Moment hierarchy for the spin-1 Heisenberg model on a 1/2-depleted face-centred cubic lattice, J = (1, 1, 0.5, 0.5)

Spins 1 sit on an infinite face-centred cubic lattice with 1/2 of its sites removed. Its 3D cell has four sites (A1 to A4), and A3(1,0,0) is A3 shifted by (1,0,0) cells. Each cell's ten bonds form four symmetry classes:
class 1, J₁ = 1: A1–A3, A1–A3(1,0,0), A2–A4, A2–A4(−1,0,0) (making chains)
class 2, J₂ = 1: A1–A4, A2–A3 (making dimers)
class 3, J₃ = 0.5: A1–A4(0,1,1), A2–A3(0,−1,0) (making dimers)
class 4, J₄ = 0.5: A1–A2, A3–A4(−1,0,0) (making dimers)
H = Σ J Sᵢ·Sⱼ counts each bond once, with ħ = 1. Bound the ground-state energy per site, e.

Bounds and proved ranges are rounded outwards (lower ends down, upper ends up), and a tiny safety margin can shift even round values. Gaps and percentages come from the printed numbers.

Let c₁, c₂, c₃, c₄ be the means of ⟨S·S⟩ over each class. Then e = c₁ + 0.5 c₂ + 0.25 c₃ + 0.25 c₄. Squares give a first bound. Their four-spin terms cancel by S×S = iS, and an unbonded pair is given its extreme S·S.
Let S be A1's spin, and L₁ the sum over A3, A3(1,0,0), L₂ the spin of A4, L₃ the spin of A4(0,1,1) and L₄ the spin of A2. For U = −4.1 S − L₁ − 0.95 L₂ − 0.49 L₃ − 0.22 L₄ + iS×(L₁ + 0.96 L₂ + 0.49 L₃ + 0.22 L₄) and V = 4.11 + S·(L₁ + 0.96 L₂ + 0.49 L₃ + 0.22 L₄),
  0 ≤ U†·U + V² = 50.5121 + 21.62 S·L₁ + 20.8076 S·L₂ + 11.3435 S·L₃ + 5.2712 S·L₄ + 3L₁² + 5.74 L₁·L₂ + 2.94 L₁·L₃ + 1.32 L₁·L₄ + 2.7457 L₂² + 2.8126 L₂·L₃ + 1.2628 L₂·L₄ + 0.7203 L₃² + 0.6468 L₃·L₄ + 0.1452 L₄².
On average S·L₁ = 2c₁, S·L₂ = c₂, S·L₃ = c₃, S·L₄ = c₄, L₁² ≤ 6, L₁·L₂ ≤ 1 + c₄, L₁·L₃ ≤ 2, L₁·L₄ ≤ 1 + c₂, L₂² = 2, L₂·L₃ ≤ 1, L₂·L₄ = c₁, L₃² = 2, L₃·L₄ ≤ 1 and L₄² = 2, so 44.5028 c₁ + 22.1276 c₂ + 11.3435 c₃ + 11.0112 c₄ ≥ −92.1339.
Multiplying by 0.02247 gives e ≥ −2.07025 + R, with the remainder R = 0.00003 c₁ + 0.0028 c₂ − 0.00489 c₃ + 0.00258 c₄ (rounded away from zero). Since c₁ ≥ −2, c₂ ≥ −2, c₃ ≤ 1 and c₄ ≥ −2, R ≥ −0.01571. So e ≥ −2.0860.

Any state bounds e from above. These repeat a unit along the given cell vectors, perhaps with commuting or disjoint gates on top, so that interval arithmetic can evaluate them on the infinite lattice.
optimized unit | repeated by | e ≤
four unentangled spins | (1,0,0) (0,1,0) (0,0,1) | −1.5 + 10⁻⁶
four spins with 10 commuting gates exp(−iθSᶻSᶻ), one a bond, in local axes | (1,0,0) (0,1,0) (0,0,1) | −1.7633
two 10-site clusters | (2,1,0) (1,0,1) (0,2,1) | −1.7549
two 10-site clusters joined by four 3-site gates | (2,1,0) (1,0,1) (0,2,1) | −1.7989

The matrix ⟨P†Q⟩ over any list of operators is positive semidefinite in every state. A ground state averaged over symmetries keeps its energy, so entries can be equated under translations and 4 point operations, and many vanish or coincide by spin symmetries and time reversal. Optimizing over the remaining entries, or moments, is a semidefinite program, whose dual certificate is verified in interval arithmetic. The list is centred on A1, with 1 included, and reach is the sum of an operator's sites' distances from the centre, in bonds. For example, with A1, A3, A4 as sites 0 to 2, the matrix's real part, summed over components, includes
P \ Q | S₀ | S₁ | S₂ | iS₀×S₁ | iS₀×S₂
S₀ | 2 | c₁ | c₂ | −c₁ | −c₂
S₁ | c₁ | 2 | ⟨S₁·S₂⟩ | c₁ | 0
S₂ | c₂ | ⟨S₁·S₂⟩ | 2 | 0 | c₂
iS₀×S₁ | −c₁ | c₁ | 0 | 4 − c₁ − ⟨(S₀·S₁)²⟩ | 2⟨S₁·S₂⟩ − Re⟨(S₀·S₁)(S₀·S₂)⟩
iS₀×S₂ | −c₂ | 0 | c₂ | 2⟨S₁·S₂⟩ − Re⟨(S₀·S₁)(S₀·S₂)⟩ | 4 − c₂ − ⟨(S₀·S₂)²⟩

rung | operators added (how many) | moments | e ≥ | relative gap to −1.7989 | uncertified c₁, c₂, c₃, c₄ | seconds
1 | Sᵢ to reach 1 (6) | 11 | −3.0001 | 67% | −2.00, −2.00, −2.00, 2.00 | <0.1
2 | Sᵢ to reach 2 (18) | 61 | −3.0001 | 67% | −2.00, −2.00, −2.00, 2.00 | <0.1
3 | Sᵢ·Sⱼ on bonds to reach 4 (27) | 233 | −3.0001 | 67% | −2.00, −2.00, −2.00, 2.00 | <0.1
4 | Sᵢ×Sⱼ on bonds to reach 3 (22) | 441 | −1.9255 | 7.0% | −1.28, −1.21, −1.03, 0.84 | <0.1
5 | rank-2 SᵢSⱼ on bonds to reach 3 (22) | 441 | −1.9255 | 7.0% | −1.28, −1.21, −1.03, 0.84 | 0.1
6 | products of spins two steps apart to reach 2 (57) | 1215 | −1.8874 | 4.9% | −1.25, −1.22, −0.96, 0.86 | 0.8
7 | three-spin products to reach 2 (40) | 1343 | −1.8809 | 4.6% | −1.25, −1.22, −0.96, 0.88 | 0.9
8 | Sᵢ to reach 4 (97); Sᵢ×Sⱼ on bonds to reach 4 (27); rank-2 SᵢSⱼ on bonds to reach 4 (27); products of spins two steps apart to reach 3 (87) | 4054 | −1.8623 | 3.5% | −1.24, −1.20, −0.95, 0.85 | 17
Rank 2 is the symmetric traceless part of the tensor product, and pairs two steps apart get all three products. Three-spin products live on connected triples, as Sᵢ(Sⱼ·Sₖ) and Sᵢ·(Sⱼ×Sₖ). The levels of a bond require −c₄ ≥ −1, but rungs 1, 2 and 3 have −2.00, −2.00 and −2.00. Rung 4 has −0.84.

Starting from rung 7's −1.8809, each group of operators is either dropped or extended by one shell, and the extensions' gains were used to choose rung 8:
operators | e ≥ if dropped | next reach (how many) | moments | e ≥ if extended
Sᵢ | −1.9404 | 3 (47) | 1880 | −1.8701
Sᵢ·Sⱼ on bonds | −1.8907 | 5 (63) | 2039 | −1.8806
Sᵢ×Sⱼ on bonds | −1.9339 | 4 (27) | 1551 | −1.8805
rank-2 SᵢSⱼ on bonds | −1.8809 | 4 (27) | 1551 | −1.8809
products of spins two steps apart | −1.9017 | 3 (87) | 1792 | −1.8797
three-spin products | −1.8874 | 3 (104) | 2583 | −1.8749
Dropping Sᵢ costs most, 0.0595 or 73% of that rung's gap. Of the extensions that were run, that of Sᵢ gains most, 0.0108 or 13% of that rung's gap.

Rung 8 raises the −2.0860 worked out above to −1.8623, with a separate certificate that isn't printed. So −1.8623 ≤ e ≤ −1.7989, which is 0.2989 to 0.3623 below the unentangled state's −1.5. Diagonalizing 12 sites with periods (1,1,0) (1,0,1) (1,−1,−1) gives an uncertified −1.9058, which the lower bound rules out for the infinite lattice. Minimizing and maximizing a mean under rung 7 and e ≤ −1.7989 bounds it too.
symmetry-averaged mean | rung 8, uncertified | best trial state | proved range
c₁ | −1.236 | −1.222 | −1.393 to −0.982
c₂ | −1.203 | −1.219 | −1.574 to −0.607
c₃ | −0.951 | −0.772 | not run
c₄ | 0.853 | 0.903 | ≥ 0.126
S·S on A1–A2(1,0,0) (2 steps) | 0.916 | not run | ≥ 0.516
S·S on A1–A2(1,1,0) (2 steps) | 0.758 | not run | 0.174 to 0.985
S·S on A1–A3(0,0,1) (3 steps) | −0.753 | not run | −1.192 to 0.680
S·S on A1–A4(0,1,0) (3 steps) | −0.759 | not run | not run
S·S on A1–A4(0,0,1) (4 steps) | −0.729 | not run | not run

At other values of J₄, rung 7 and a state with commuting gates, its repeating unit and angles chosen afresh for each row, give these bounds, beside the rung's uncertified means:
J₄ | e ≥ | e ≤ | relative gap | c₁ | c₂ | c₃ | c₄ | S·S on A1–A2(1,0,0)
−0.1 | −2.1575 | −2.0455 | 5.5% | −1.24 | −1.26 | −0.96 | 0.95 | 0.95
0.1 | −2.0635 | −1.9510 | 5.8% | −1.24 | −1.26 | −0.96 | 0.93 | 0.94
0.3 | −1.9710 | −1.8569 | 6.1% | −1.24 | −1.25 | −0.96 | 0.92 | 0.94
0.7 | −1.8013 | −1.6704 | 7.8% | −1.24 | −1.05 | −0.97 | 0.59 | 0.88
0.9 | −1.7770 | −1.5783 | 13% | −1.19 | −0.59 | −1.01 | −0.07 | 0.74
1.3 | −1.8959 | −1.7071 | 11% | −1.10 | 0.23 | −0.98 | −1.02 | 0.27